The minimal polynomial of a compass model on a tetrahedron

Each site has a spin ½ with Pauli matrices X, Y, Z, and a string is a product of these. Without writing a matrix, find the lowest eigenvalue E₀ of
  (a) H = −Z₁Z₂ − Y₁Y₃ − X₁X₄ − X₂X₃ − Y₂Y₄ − Z₃Z₄
  (b) H = X₁X₂ + Y₁Y₃ + 3Z₁Z₄ + Z₂Z₃ + 3Y₂Y₄ + 3X₃X₄

(a) In H², only commuting pairs leave cross terms:
  2(−Z₁Z₂)(−Z₃Z₄) = 2Z₁Z₂Z₃Z₄
  2(−Y₁Y₃)(−Y₂Y₄) = 2Y₁Y₂Y₃Y₄
  2(−X₁X₄)(−X₂X₃) = 2X₁X₂X₃X₄
Multiplying on,
  H² = 6 + 2Z₁Z₂Z₃Z₄ + 2Y₁Y₂Y₃Y₄ + 2X₁X₂X₃X₄
  H³ = −8Z₁Z₂ − 8Y₁Y₃ − 8X₁X₄ − 8X₂X₃ − 8Y₂Y₄ − 8Z₃Z₄ + 4X₁Z₂X₃Z₄ + 4Y₁Z₂Z₃Y₄ + 4Z₁Y₂Y₃Z₄ + 4Z₁X₂Z₃X₄ + 4X₁X₂Y₃Y₄ + 4Y₁Y₂X₃X₄
  H⁴ = 48 + 32Z₁Z₂Z₃Z₄ + 32Y₁Y₂Y₃Y₄ + 32X₁X₂X₃X₄

Try H⁴ = a + bH + cH² + dH³. Four of the coefficients require
  Z₁Z₂Z₃Z₄: 2c = 32
  X₁Z₂X₃Z₄: 4d = 0
  constant: a + 6c = 48
  Z₁Z₂: −b − 8d = 0
The only solution is a = −48, b = 0, c = 16, d = 0, and it fits every string. No lower degree works, so the eigenvalues are exactly the roots of x⁴ − 16x² + 48 = (x − 2)(x + 2)(x² − 12). The lowest root is −2√3 ≈ −3.4641.

Dividing out that root leaves q(x) = x³ − 2√3 x² − 4x + 8√3, with q(E₀) = −32√3, and the projector on the lowest level is
  q(H)/q(E₀) = (1/8)[1 + (√3/3)Z₁Z₂ + (√3/3)Y₁Y₃ + (√3/3)X₁X₄ + (√3/3)X₂X₃ + (√3/3)Y₂Y₄ + (√3/3)Z₃Z₄ + Z₁Z₂Z₃Z₄ + Y₁Y₂Y₃Y₄ + X₁X₂X₃X₄ − (√3/3)X₁Z₂X₃Z₄ − (√3/3)Y₁Z₂Z₃Y₄ − (√3/3)Z₁Y₂Y₃Z₄ − (√3/3)Z₁X₂Z₃X₄ − (√3/3)X₁X₂Y₃Y₄ − (√3/3)Y₁Y₂X₃X₄].
Its trace is 16·(1/8) = 2, the number of ground states, and each coefficient in the bracket is that string's mean over them. As a check, ⟨H⟩ = −√3/3 − √3/3 − √3/3 − √3/3 − √3/3 − √3/3 = −2√3.

(b) The cross terms are
  2(X₁X₂)(3X₃X₄) = 6X₁X₂X₃X₄
  2(Y₁Y₃)(3Y₂Y₄) = 6Y₁Y₂Y₃Y₄
  2(3Z₁Z₄)(Z₂Z₃) = 6Z₁Z₂Z₃Z₄
Multiplying on,
  H² = 30 + 6X₁X₂X₃X₄ + 6Y₁Y₂Y₃Y₄ + 6Z₁Z₂Z₃Z₄
  H³ = 48X₁X₂ + 48Y₁Y₃ + 96Z₁Z₄ + 48Z₂Z₃ + 96Y₂Y₄ + 96X₃X₄ − 24Z₁X₂Z₃X₄ − 24Y₁X₂X₃Y₄ − 24X₁Y₂Y₃X₄ − 24X₁Z₂X₃Z₄ − 24Z₁Z₂Y₃Y₄ − 24Y₁Y₂Z₃Z₄
  H⁴ = 1008 + 432X₁X₂X₃X₄ + 432Y₁Y₂Y₃Y₄ + 432Z₁Z₂Z₃Z₄

Try H⁴ = a + bH + cH² + dH³. Four of the coefficients require
  X₁X₂X₃X₄: 6c = 432
  Z₁X₂Z₃X₄: −24d = 0
  constant: a + 30c = 1008
  X₁X₂: b + 48d = 0
The only solution is a = −1152, b = 0, c = 72, d = 0, which fits every string and gives x⁴ − 72x² + 1152 = (x² − 48)(x² − 24). The factor x² − 48 first vanishes at −4√3 ≈ −6.93 and x² − 24 first vanishes at −2√6 ≈ −4.90. The lowest root is −4√3 ≈ −6.9282.

Now q(x) = x³ − 4√3 x² − 24x + 96√3, with q(E₀) = −192√3, and
  q(H)/q(E₀) = (1/8)[1 − (√3/3)X₁X₂ − (√3/3)Y₁Y₃ − (√3/3)Z₁Z₄ − (√3/3)Z₂Z₃ − (√3/3)Y₂Y₄ − (√3/3)X₃X₄ + X₁X₂X₃X₄ + Y₁Y₂Y₃Y₄ + Z₁Z₂Z₃Z₄ + (√3/3)Z₁X₂Z₃X₄ + (√3/3)Y₁X₂X₃Y₄ + (√3/3)X₁Y₂Y₃X₄ + (√3/3)X₁Z₂X₃Z₄ + (√3/3)Z₁Z₂Y₃Y₄ + (√3/3)Y₁Y₂Z₃Z₄].
Its trace is 16·(1/8) = 2. As a check, ⟨H⟩ = −√3/3 − √3/3 + 3·(−√3/3) − √3/3 + 3·(−√3/3) + 3·(−√3/3) = −4√3.